Eight protons and nine neutrons in the 0g9/2 shell with a delta force: bounds on the lowest I = 13/2, T = 1/2 level

Eight protons and nine neutrons occupy one j = 9/2 orbit, a finite basis of 20 states, as in the simplest model of ⁹⁷Cd on a ⁸⁰Zr core. In MeV,
H = −2 n₀ − 1.03 n₁ − 0.48 n₂ − 0.45 n₃ − 0.25 n₄ − 0.36 n₅ − 0.15 n₆ − 0.4 n₇ − 0.08 n₈ − 0.73 n₉,
where n_J counts the pairs of angular momentum J = 0, …, 9 (isospin 1 for even J, 0 for odd). The pair energies are those of an attractive contact force, scaled and rounded. Bound E, the lowest of the three levels with total spin I = 13/2 and isospin T = 1/2.

Bounds are rounded outwards (lower ones down, upper ones up), and the certificate's collected terms down. Gaps and percentages come from the printed numbers.

⟨H⟩ depends only on the mean n_J ≥ 0, so minimizing it under any conditions that every state obeys bounds E from below. There are 17·16/2 = 136 pairs, so E ≥ 136·(−2) = −272. Written as a sum over pairs, T² fixes Y = n₀ + n₂ + n₄ + n₆ + n₈ at T(T + 1)/2 + 3·17·15/8 = 96. Likewise I² fixes X = 2 n₁ + 6 n₂ + 12 n₃ + 20 n₄ + 30 n₅ + 42 n₆ + 56 n₇ + 72 n₈ + 90 n₉ at I(I + 1) + 17·15·j(j + 1) = 195/4 + 25245/4 = 6360. These sum rules give −147.60, at n₀ = 173/3, n₈ = 115/3 and n₉ = 40.

The square of the rank-k multipole operator (k = 2, …, 9) can't be negative. Recoupled into pairs, it is G_k = 17 + 2 Σ R_k(J) n_J ≥ 0, with R_k(J) = −10(−1)^J{9/2 9/2 J; 9/2 9/2 k} (a 6j symbol). The isovector one (k ≥ 1) is G′_k = 51 + 2 (Σ_(J even) − 3 Σ_(J odd)) R_k(J) n_J ≥ 0. The three holes form pairs too. In a channel of w = 2J + 1 (singlet) or 3(2J + 1) (triplet) states, reordering the operators counts h_J = n_J + w(1 − 2·17/20) ≥ 0 of them, so n₀ ≥ 21/10, n₁ ≥ 21/10, n₂ ≥ 21/2, n₃ ≥ 49/10, n₄ ≥ 189/10, n₅ ≥ 77/10, n₆ ≥ 273/10, n₇ ≥ 21/2, n₈ ≥ 357/10 and n₉ ≥ 133/10. The SO(5) quasi-spin Casimir gives n₀ = [(17 − v)(9 − v)/4 + t(t + 1) − 3/4]/10 at seniority v and reduced isospin t. State counting allows (v, t) = (3, 1/2), so n₀ = 21/10.

Of these 28 inequalities the minimum violates 17. Each step imposes the violated one that raises the bound most. Only the closest runners-up are named, and bounds come from the unrounded minima.
1. Imposing n₀ ≤ 21/10 gives E ≥ −65.16, at n₀ = 21/10, n₂ ≈ 60.62, n₈ ≈ 33.28 and n₉ = 40. In its place, G₅ (which was −113) would give −84.73, G′₉ (which was −64) would give −87.82 and G₉ (which was −98) would give −98.27.
2. Imposing n₅ ≥ 77/10 gives E ≥ −59.52, at n₀ = 21/10, n₂ ≈ 53.62, n₅ = 77/10, n₈ ≈ 40.28 and n₉ = 323/10. In its place, n₇ ≥ 21/2 would give −59.54, G′₉ (which was −19) would give −60.61 and G₉ (which was −53) would give −61.14.
3. Imposing n₇ ≥ 21/2 gives E ≥ −53.89, at n₀ = 21/10, n₂ ≈ 48.21, n₅ = 77/10, n₇ = 21/2, n₈ ≈ 45.69 and n₉ = 109/5. In its place, G′₃ (which was −108) would give −55.28.
4. G₃ = 17 − (6006 n₀ + 4550 n₁ + 2093 n₂ − 555 n₃ − 2429 n₄ − 2709 n₅ − 1120 n₆ + 1568 n₇ + 2940 n₈ − 1764 n₉)/3003 is −51.3 there. Imposing G₃ ≥ 0 gives E ≥ −49.20, at n₀ = 21/10, n₂ ≈ 29.17, n₅ = 77/10, n₆ ≈ 41.89, n₇ = 21/2, n₈ ≈ 22.84 and n₉ = 109/5. In its place, n₃ ≥ 49/10 would give −50.20.
5. Imposing n₃ ≥ 49/10 gives E ≥ −45.18, at n₀ = 21/10, n₂ ≈ 22.04, n₃ = 49/10, n₅ = 77/10, n₆ ≈ 44.84, n₇ = 21/2, n₈ ≈ 27.03 and n₉ = 169/10. In its place, G′₁ (which was −93) would give −46.18.
6. G′₁ = 51 − (198 n₀ − 570 n₁ + 174 n₂ − 450 n₃ + 118 n₄ − 234 n₅ + 30 n₆ + 78 n₇ − 90 n₈ + 486 n₉)/99 is −31.7 there. Imposing G′₁ ≥ 0 gives E ≥ −44.16, at n₀ = 21/10, n₁ ≈ 2.23, n₂ ≈ 17.01, n₃ = 49/10, n₅ = 77/10, n₆ ≈ 49.35, n₇ = 21/2, n₈ ≈ 27.54 and n₉ ≈ 14.67. In its place, G₉ (which was −8.6) would give −44.21.
7. Imposing n₄ ≥ 189/10 gives E ≥ −44.12, at n₀ = 21/10, n₁ ≈ 2.23, n₂ ≈ 13.11, n₃ = 49/10, n₄ = 189/10, n₅ = 77/10, n₆ ≈ 25.17, n₇ = 21/2, n₈ ≈ 36.72 and n₉ ≈ 14.67. In its place, G₆ (which was −35) would give −44.12.
8. Imposing n₆ ≥ 273/10 gives E ≥ −43.88, at n₀ = 21/10, n₁ ≈ 2.23, n₂ ≈ 12.14, n₃ = 49/10, n₄ = 189/10, n₅ = 77/10, n₆ = 273/10, n₇ = 21/2, n₈ ≈ 35.56 and n₉ ≈ 14.67.
9. Imposing n₈ ≥ 357/10 gives E ≥ −43.86, at n₀ = 21/10, n₁ ≈ 2.34, n₂ = 12, n₃ = 49/10, n₄ = 189/10, n₅ = 77/10, n₆ = 273/10, n₇ = 21/2, n₈ = 357/10 and n₉ ≈ 14.56.
Now all 28 hold, and G₃ and G′₁ are no longer tight. For a certificate, subtract the conditions with rounded multipliers, collect terms, and give all 136 pairs the lowest coefficient:
H ≥ H − 1.5 (21/10 − n₀) − 0.5745 h₅ − 0.4459 h₇ − 0.5459 h₃ − 0.1823 h₄ − 0.2073 h₆ − 0.175 h₈ − 0.5364 (Y − 96) − 0.003409 (X − 6360)
≥ 97.15841 − 1.03640 n₀ − 1.03682 n₁ − 1.03686 n₂ − 1.03681 n₃ − 1.03688 n₄ − 1.03677 n₅ − 1.03688 n₆ − 1.03681 n₇ − 1.03685 n₈ − 1.03681 n₉
≥ 97.15841 − 136·1.03688 ≥ −43.86.
Leaving out one group at a time, the linear program falls to −46.11 without seniority and to −45.09 without the hole pairs, and can spare the G′_k, the even-rank G_k or the odd-rank G_k.

Trial states in this sector bound E from above. One of greatest G₂, with n_J ≈ 2.10, 2.10, 11.11, 5.24, 19.68, 7.84, 27.40, 10.53, 35.71, 14.29, gives E ≤ −43.40. The best I = 13/2, T = 1/2 vector in 16 determinants (20 ms), with n_J ≈ 2.10, 2.10, 11.22, 5.19, 19.53, 7.86, 27.43, 10.59, 35.72, 14.25, gives E ≤ −43.41. The best vector's excess of 0.45 MeV over −43.86 comes from the certificate's terms (multiplier times value in the unrounded state), led by 0.5459·0.295 for h₃ (36%), 0.1823·0.634 for h₄ (26%), 0.5745·0.161 for h₅ (21%), 0.4459·0.0903 for h₇ (9%) and 0.2073·0.125 for h₆ (6%).

For O of the form a†a†a† (T1) or a†a†a (T2), the three-body terms of O†O + OO† ≥ 0 cancel, which leaves 49 matrix conditions on the n_J, of size ≤ 10. Step 9 satisfies them all, so they gain nothing.
conditions | E ≥ | gap | time
sum rules | −147.60 | 5427% | <1 ms
linear program | −43.86 | 23% | 3 ms
+ T1 | −43.86 | 23% | 20 ms
+ T2 | −43.86 | 23% | 60 ms
Gaps to the upper bound are shares of the 1.92 MeV spread of the pair energies. So −43.86 ≤ E ≤ −43.41 MeV.

Adding ⟨H⟩ ≤ −43.41 and extremizing each n_J encloses its mean in the true lowest state.
J | linear program | + T1, T2
0 | 2.10 to 2.10 | 2.10 to 2.10
1 | 2.10 to 3.39 | 2.10 to 3.23
2 | 10.50 to 12.00 | 10.50 to 12.00
3 | 4.90 to 5.57 | 4.90 to 5.57
4 | 18.90 to 20.40 | 18.90 to 20.40
5 | 7.70 to 8.38 | 7.70 to 8.38
6 | 27.30 to 28.80 | 27.30 to 28.80
7 | 10.50 to 11.43 | 10.50 to 11.43
8 | 35.70 to 37.20 | 35.70 to 37.04
9 | 13.30 to 14.57 | 13.42 to 14.57